Is the CCSD density matrix that of any state? ClSN with N–S–Cl at 165°, (6e, 6o)

The model geometry is Cs, with these bond lengths in Å: N–S 1.46; S–Cl 2.20. Angle: Cl–S–N 118°. From there the angle N–S–Cl is set to 165°. H is the Coulomb Hamiltonian of 6 electrons in the 6 natural orbitals of a ¹A′ CASSCF/cc-pVDZ solution, with 17 inner orbitals (14 a′, 3 a″) kept full. This finite model is defined by its integrals in double precision, and its lower bounds say nothing about the continuum.

Orbitals (Cs labels; main atomic weights):
1 (a′): σ(N–S); N 2p 54%, S 3p 33%
2 (a″): π(N–S); S 3p 48%, N 2p 47%
3 (a′): in-plane π(N–S); N 2p 51%, S 3p 35%
4 (a′): in-plane π*(N–S); N 2p 47%, S 3p 41%
5 (a″): π*(N–S); N 2p 51%, S 3p 43%
6 (a′): σ*(N–S); S 3p 46%, N 2p 21%

The determinant Φ with occupations |222000⟩ lies at −911.3262 hartree. E is H's lowest singlet eigenvalue, in millihartree (mEh) from there, and −E will be called the correlation energy. Which positivity conditions do the CCSD moments break, and does that take the CCSD energy below E?

Energy bounds are rounded outwards (lower ones down, upper ones up), and the Hartree–Fock, MP2, CCSD and CCSD(T) energies towards E. The bounds' gaps, and the percentages that follow, come from the printed numbers.

⟨H⟩ is linear in the one- and two-electron density matrices (the moments), so its minimum under conditions that every state obeys is a lower bound, here certified in interval arithmetic. The minimizing moments are called the optimum. With annihilators a, occupations n = a†a and their total N, ⟨B†B⟩ ≥ 0 for any linear combination B of monomials aa (D), a†a† (Q) or a†a (G). For aaa (T1) or a†aa (T2), the three-electron terms cancel in ⟨B†B + BB†⟩ ≥ 0. The moments are spin-invariant, and obey the sum rules ⟨X(N − 6)⟩ = ⟨XS_z⟩ = 0 for X = 1 or a†a.

Full CI (95 ¹A′ functions) gives a state Ψ with the leading weights |222000⟩ 0.907, |211110⟩ 0.023, |220200⟩ 0.023, |202020⟩ 0.022, |112011⟩ 0.0078, |121101⟩ 0.0073. Ψ proves E ≤ −135.585 and is numerically exact, so a lower bound's gap to that is its own slack. MP2, CCSD (iterated from the CISD amplitudes) and CCSD(T) are floating-point values for the same H, on the restricted Hartree–Fock solution that Φ relaxes to. Its HOMO–LUMO gap is 0.62 hartree. In mEh from Φ, it lies at −0.567, MP2 at −139.362, CCSD at −132.752 and CCSD(T) at −133.226.

The CCSD moments are symmetrized matrix elements between its left (Λ) and right states. They obey the sum rules and give its energy, but since the two states differ, squares need not be positive. Like the optima, they are uncertified. In this selection, n with no arrow counts both spins, and S is an orbital's spin.
rounded mean of | Ψ | CCSD | DQG+T1+T2 | DQG
n₁ | 1.973 | 1.975 | 1.973 | 1.971
n₂ | 1.917 | 1.923 | 1.914 | 1.906
n₃ | 1.914 | 1.919 | 1.911 | 1.903
n₄ | 0.086 | 0.080 | 0.088 | 0.097
n₅ | 0.085 | 0.078 | 0.087 | 0.094
n₆ | 0.026 | 0.025 | 0.027 | 0.028
a†₄↑a†₄↓a₃↓a₃↑ | −0.155 | −0.152 | −0.156 | −0.169
a†₅↑a†₅↓a₂↓a₂↑ | −0.150 | −0.146 | −0.152 | −0.163
a†₆↑a†₆↓a₁↓a₁↑ | −0.062 | −0.061 | −0.062 | −0.072
S₂·S₅ | −0.019 | −0.017 | −0.018 | −0.017
S₃·S₄ | −0.018 | −0.017 | −0.017 | −0.017

An eigenvalue is the least value of a condition's mean square over B with coefficients of norm 1. For the CCSD moments:
condition | eigenvalue | its operator B
D | −0.00053 | 0.76 a₄↓a₄↑ − 0.63 a₅↓a₅↑ + 0.11 a₃↓a₃↑ + …
Q | −0.00054 | 0.78 a†₂↑a†₂↓ − 0.61 a†₃↑a†₃↓ + 0.11 a†₅↑a†₅↓ + …
G | −0.00047 | 0.73 a†₂↑a₄↓ − 0.67 a†₃↑a₅↓ + …
T1 | above −10⁻⁵ | –
T2 | −0.00046 | 0.56 n₄↑a₃↑ + 0.37 n₄↓a₃↑ − 0.28 a†₅↑a₄↑a₂↑ + 0.25 n₆↑a₃↑ + 0.22 n₅↑a₃↑ + …

CCSD violates D, for example on orbitals 2 [π(N–S)], 3 [in-plane π(N–S)], 4 [in-plane π*(N–S)] and 5 [π*(N–S)]. Take B₁ = a₃↓a₂↑, B₂ = a₃↑a₂↓ and B₃ = a₅↓a₄↑.
rounded mean of | Ψ | CCSD
B₁†B₁ = n₂↑n₃↓ | 0.92770 | 0.93066
B₂†B₂ = n₂↓n₃↑ | 0.92770 | 0.93066
B₃†B₃ = n₄↑n₅↓ | 0.01255 | 0.00942
B₁†B₂ = a†₂↑a†₃↓a₃↑a₂↓ | −0.00707 | −0.00743
B₁†B₃ = a†₂↑a†₃↓a₅↓a₄↑ | 0.04028 | 0.04169
B₂†B₃ = a†₂↓a†₃↑a₅↓a₄↑ | −0.09033 | −0.08595
For B = B₁ − 2B₂ − 20B₃, the last column gives ⟨B†B⟩ = 0.93066 + 4×0.93066 + 400×0.00942 + 4×0.00743 − 40×0.04169 − 80×0.08595 = −0.09258, against 0.84918 in Ψ.

CCSD violates Q, for example on orbitals 2 [π(N–S)], 3 [in-plane π(N–S)] and 5 [π*(N–S)]. Take B₁ = a†₅↑a†₅↓, B₂ = a†₃↑a†₃↓ and B₃ = a†₂↑a†₂↓.
rounded mean of | Ψ | CCSD
B₁†B₁ = (1−n₅↑)(1−n₅↓) = 1 − n₅↑ − n₅↓ + n₅↑n₅↓ | 0.9415 | 0.9452
B₂†B₂ = (1−n₃↑)(1−n₃↓) = 1 − n₃↑ − n₃↓ + n₃↑n₃↓ | 0.0273 | 0.0249
B₃†B₃ = (1−n₂↑)(1−n₂↓) = 1 − n₂↑ − n₂↓ + n₂↑n₂↓ | 0.0255 | 0.0226
B₁†B₂ = a₅↓a₅↑a†₃↑a†₃↓ = a†₃↑a†₃↓a₅↓a₅↑ | −0.0271 | −0.0268
B₁†B₃ = a₅↓a₅↑a†₂↑a†₂↓ = a†₂↑a†₂↓a₅↓a₅↑ | −0.1502 | −0.1461
B₂†B₃ = a₃↓a₃↑a†₂↑a†₂↓ = a†₂↑a†₂↓a₃↓a₃↑ | 0.0071 | 0.0073
For B = B₁ − B₂ + 7B₃, the last column gives ⟨B†B⟩ = 0.9452 + 0.0249 + 49×0.0226 + 2×0.0268 − 14×0.1461 − 14×0.0073 = −0.0165, against 0.0703 in Ψ.

CCSD violates G, for example on orbitals 2 [π(N–S)], 3 [in-plane π(N–S)], 4 [in-plane π*(N–S)] and 5 [π*(N–S)]. Take B₁ = a†₄↑a₂↓, B₂ = a†₅↑a₃↓ and B₃ = a†₂↑a₄↓.
rounded mean of | Ψ | CCSD
B₁†B₁ = n₂↓(1−n₄↑) = n₂↓ − n₂↓n₄↑ | 0.92679 | 0.92957
B₂†B₂ = n₃↓(1−n₅↑) = n₃↓ − n₃↓n₅↑ | 0.92618 | 0.92897
B₃†B₃ = (1−n₂↑)n₄↓ = n₄↓ − n₂↑n₄↓ | 0.01128 | 0.00798
B₁†B₂ = a†₂↓a₄↑a†₅↑a₃↓ = −a†₂↓a†₅↑a₄↑a₃↓ | −0.00402 | −0.00406
B₁†B₃ = a†₂↓a₄↑a†₂↑a₄↓ = −a†₂↑a†₂↓a₄↓a₄↑ | 0.01926 | 0.01915
B₂†B₃ = a†₃↓a₅↑a†₂↑a₄↓ = a†₂↑a†₃↓a₅↑a₄↓ | −0.09033 | −0.08595
For B = B₁ − 3B₂ − 32B₃, the last column gives ⟨B†B⟩ = 0.92957 + 9×0.92897 + 1024×0.00798 + 6×0.00406 − 64×0.01915 − 192×0.08595 = −0.24182, against 2.26125 in Ψ.

The lower bounds L are:
conditions | L | gap over −E | seconds
DQ | −808.712 | 496% | 0.03
DQG | −141.503 | 4.4% | 0.05
DQG+T1 | −139.850 | 3.1% | 0.08
DQG+T1+T2 | −136.674 | 0.80% | 0.4
Each comes with an identity ⟨H⟩ − L = a sum of squares, which holds for any moments that obey the sum rules. Split by condition, the certificates found give, in mEh:
certificate | moments | D | Q | G | T1 | T2 | rounding | ⟨H⟩ − L
DQ | Ψ | 288.397 | 384.729 | – | – | – | 0.001 | 673.127
DQ | CCSD | 289.026 | 386.935 | – | – | – | −0.001 | 675.960
DQG | Ψ | 0.478 | 0.285 | 5.154 | – | – | 0.001 | 5.918
DQG | CCSD | 0.427 | 0.196 | 8.129 | – | – | −0.001 | 8.751
DQG+T1 | Ψ | 0.106 | 0.402 | 2.915 | 0.842 | – | 0.000 | 4.265
DQG+T1 | CCSD | −0.032 | −0.086 | 6.406 | 0.811 | – | −0.001 | 7.098
DQG+T1+T2 | Ψ | 0.000 | 0.000 | 0.428 | 0.000 | 0.660 | 0.001 | 1.089
DQG+T1+T2 | CCSD | 0.000 | 0.000 | 2.185 | 0.000 | 1.737 | 0.000 | 3.922

CCSD is at least 2.833 mEh above E (about 2.1% of −E), although no state has its moments. CCSD(T) is at least 2.359 mEh above E (about 1.7% of −E). Only DQG+T1+T2 shows that MP2 is below E, and puts it at least 2.688 mEh below (about 2.0% of −E).